A wire network of eight cells at flux 1/10 per square

1 · · · ·
2 3 4 4 5
6 7 4 4 8

Equal digits mark the unit squares of one cell, and thin wires follow the cells' outlines. With f = 1/10 flux quanta per square, bound the lowest eigenvalue λ of (−i d/ds − a)², where a is the vector potential along a wire and junctions are Kirchhoff. In a superconductor, λ sets the Little–Parks shift of Tc.

Bounds are rounded outwards (lower ones down, upper ones up). Percentages come from the printed bounds.

From the picture's lower left corner, the junctions are at A(0, 2), B(1, 2), C(2, 2), D(4, 2), E(0, 1), F(1, 1), G(2, 1), H(4, 1), I(5, 1), J(1, 0), K(2, 0), L(4, 0). A ring of length P whose flux is δ from an integer costs at least (2πδ/P)². Share out each wire's kinetic energy among rings:

cells enclosed | wires | P | flux | level | share | share×level ≥
1 | AB AB′ | 4 | 1/10 | π²/400 | 1/2 | 0.0123
2 | AB AE BF EF | 4 | 1/10 | π²/400 | 1/6 | 0.0041
5 | DH DI HI | 4 | 1/10 | π²/400 | 1/6 | 0.0041
6 | EF EJ FJ | 4 | 1/10 | π²/400 | 1/6 | 0.0041
8 | HI HL IL | 4 | 1/10 | π²/400 | 1/6 | 0.0041
2, 6 | AB AE BF EJ FJ | 6 | 1/5 | π²/225 | 1/6 | 0.0073
4, 5 | CD CG DI GK HI HL KL | 10 | 1/2 | π²/100 | 1/6 | 0.0164
4, 8 | CD CG DH GK HI IL KL | 10 | 1/2 | π²/100 | 1/6 | 0.0164
5, 8 | DH DI HL IL | 6 | 1/5 | π²/225 | 1/3 | 0.0146
6, 7 | EF EJ FG GK JK | 6 | 1/5 | π²/225 | 1/3 | 0.0146
1, 2, 3 | AB′ AE BC CG EF FG | 8 | 3/10 | 9π²/1600 | 1/3 | 0.0185
1, 2, 6 | AB′ AE BF EJ FJ | 8 | 3/10 | 9π²/1600 | 1/6 | 0.0092
3, 4, 7 | BC BF CD DH FJ HL JK KL | 10 | 3/5 | 4π²/625 | 1/6 | 0.0105
3, 4, 8 | BC BF CD DH FG GK HI IL KL | 12 | 3/5 | π²/225 | 1/6 | 0.0073
2, 3, 6, 7 | AB AE BC CG EJ GK JK | 8 | 2/5 | π²/100 | 1/6 | 0.0164
3, 4, 5, 7 | BC BF CD DI FJ HI HL JK KL | 12 | 7/10 | π²/400 | 1/6 | 0.0041
4, 5, 7, 8 | CD CG DI FG FJ IL JK KL | 12 | 7/10 | π²/400 | 1/6 | 0.0041

No wire's shares may exceed 1 in all, and each wire collects share×level from every ring through it. The phase θ is for later.

wire | cells beside it | ℓ | θ = 2πf∫x dy | share used | cost per probability
AB | 1, 2 | 1 | 0 | 1 | 0.0123 + 0.0041 + 0.0073 + 0.0164 = 0.0401
AB′ | 1 | 3 | −π/5 | 1 | 0.0123 + 0.0185 + 0.0092 = 0.0400
AE | 2 | 1 | 0 | 1 | 0.0041 + 0.0073 + 0.0185 + 0.0092 + 0.0164 = 0.0555
BC | 3 | 1 | 0 | 1 | 0.0185 + 0.0105 + 0.0073 + 0.0164 + 0.0041 = 0.0568
BF | 2, 3 | 1 | −π/5 | 1 | 0.0041 + 0.0073 + 0.0092 + 0.0105 + 0.0073 + 0.0041 = 0.0425
CD | 4 | 2 | 0 | 1 | 0.0164 + 0.0164 + 0.0105 + 0.0073 + 0.0041 + 0.0041 = 0.0588
CG | 3, 4 | 1 | −2π/5 | 1 | 0.0164 + 0.0164 + 0.0185 + 0.0164 + 0.0041 = 0.0718
DH | 4, 5 | 1 | −4π/5 | 1 | 0.0041 + 0.0164 + 0.0146 + 0.0105 + 0.0073 = 0.0529
DI | 5 | 2 | −π | 1 | 0.0041 + 0.0164 + 0.0146 + 0.0041 + 0.0041 = 0.0433
EF | 2, 6 | 1 | 0 | 1 | 0.0041 + 0.0041 + 0.0146 + 0.0185 = 0.0413
EJ | 6 | 2 | 0 | 1 | 0.0041 + 0.0073 + 0.0146 + 0.0092 + 0.0164 = 0.0516
FG | 3, 7 | 1 | 0 | 1 | 0.0146 + 0.0185 + 0.0073 + 0.0041 = 0.0445
FJ | 6, 7 | 1 | −π/5 | 1 | 0.0041 + 0.0073 + 0.0092 + 0.0105 + 0.0041 + 0.0041 = 0.0393
GK | 4, 7 | 1 | −2π/5 | 1 | 0.0164 + 0.0164 + 0.0146 + 0.0073 + 0.0164 = 0.0711
HI | 5, 8 | 1 | 0 | 1 | 0.0041 + 0.0041 + 0.0164 + 0.0164 + 0.0073 + 0.0041 = 0.0524
HL | 4, 8 | 1 | −4π/5 | 1 | 0.0041 + 0.0164 + 0.0146 + 0.0105 + 0.0041 = 0.0497
IL | 8 | 2 | −π | 1 | 0.0041 + 0.0164 + 0.0146 + 0.0073 + 0.0041 = 0.0465
JK | 7 | 1 | 0 | 1 | 0.0146 + 0.0105 + 0.0164 + 0.0041 + 0.0041 = 0.0497
KL | 4 | 2 | 0 | 1 | 0.0164 + 0.0164 + 0.0105 + 0.0073 + 0.0041 + 0.0041 = 0.0588

The cheapest wire bounds the whole, so λ ≥ 0.0393, set by FJ. From above, London's trial state has constant modulus. If its phase winds (0, 0, 0, 1, 0, 0, 0, 0) times around the cells, its loop currents 2πj obey Kirchhoff's equations, with lengths as resistances and winding − flux as the source:

4j₁ − j₂ = −1/10
−j₁ + 4j₂ − j₃ − j₆ = −1/10
−j₂ + 4j₃ − j₄ − j₇ = −1/10
−j₃ + 8j₄ − j₅ − j₇ − j₈ = 1 − 2/5
−j₄ + 4j₅ − j₈ = −1/10
−j₂ + 4j₆ − j₇ = −1/10
−j₃ − j₄ − j₆ + 4j₇ = −1/10
−j₄ − j₅ + 4j₈ = −1/10

Thus j ≈ (−0.038255, −0.053021, −0.028777, 0.065096, −0.011635, −0.045051, −0.027183, −0.011635), and Σj×(right side) ≈ 0.06061. Times 4π², over the total length 26, this gives λ ≤ 0.09204. The windings (0, 0, 0, 0, 0, 0, 0, 0) give the next-lowest value, 0.1252.

Solving on each wire gives an exact count. The levels below k² number Σ⌊kℓ/π⌋ plus the negative pivots of the Hermitian matrix with diagonal Σ cot kℓ and off-diagonals −Σexp(iθ)/sin kℓ.

Here every kℓ is below π, so only the pivots count.

k | pivots, A to L | count
0.2924 | 7.48, 7.98, 6.65, 5.85, 5.84, 8.16, 5.61, 7.79, 3.23, 3.95, 1.03, 0.0060 | 0
0.2925 | 7.47, 7.98, 6.64, 5.85, 5.84, 8.16, 5.61, 7.79, 3.22, 3.95, 1.03, −1.4×10⁻⁵ | 1

The count gives 0.085497 ≤ λ ≤ 0.085557. The rings reach 46% of that upper bound, and London's exceeds it by 7.6%.

The three methods at this and other fields:

flux f | rings' bound, best shares | λ | London's bound | windings
1/12 | 0.0362 | 0.0785 to 0.0786 | 0.0870 | (0, 0, 0, 0, 0, 0, 0, 0)
1/10 | 0.0423 | 0.085497 to 0.085557 | 0.0921 | (0, 0, 0, 1, 0, 0, 0, 0)
1/6 | 0.0597 | 0.119 to 0.120 | 0.139 | (0, 0, 0, 1, 0, 0, 0, 0)
1/4 | 0.0986 | 0.221 to 0.222 | 0.340 | (0, 1, 0, 1, 0, 0, 0, 0)
1/3 | 0.0609 | 0.350 to 0.351 | 0.417 | (0, 1, 0, 2, 0, 0, 0, 0)
5/12 | 0.0986 | 0.361 to 0.362 | 0.489 | (0, 1, 0, 2, 0, 0, 1, 0)
1/2 | 0.0986 | 0.301 to 0.302 | 0.477 | (0, 1, 0, 2, 0, 0, 1, 1)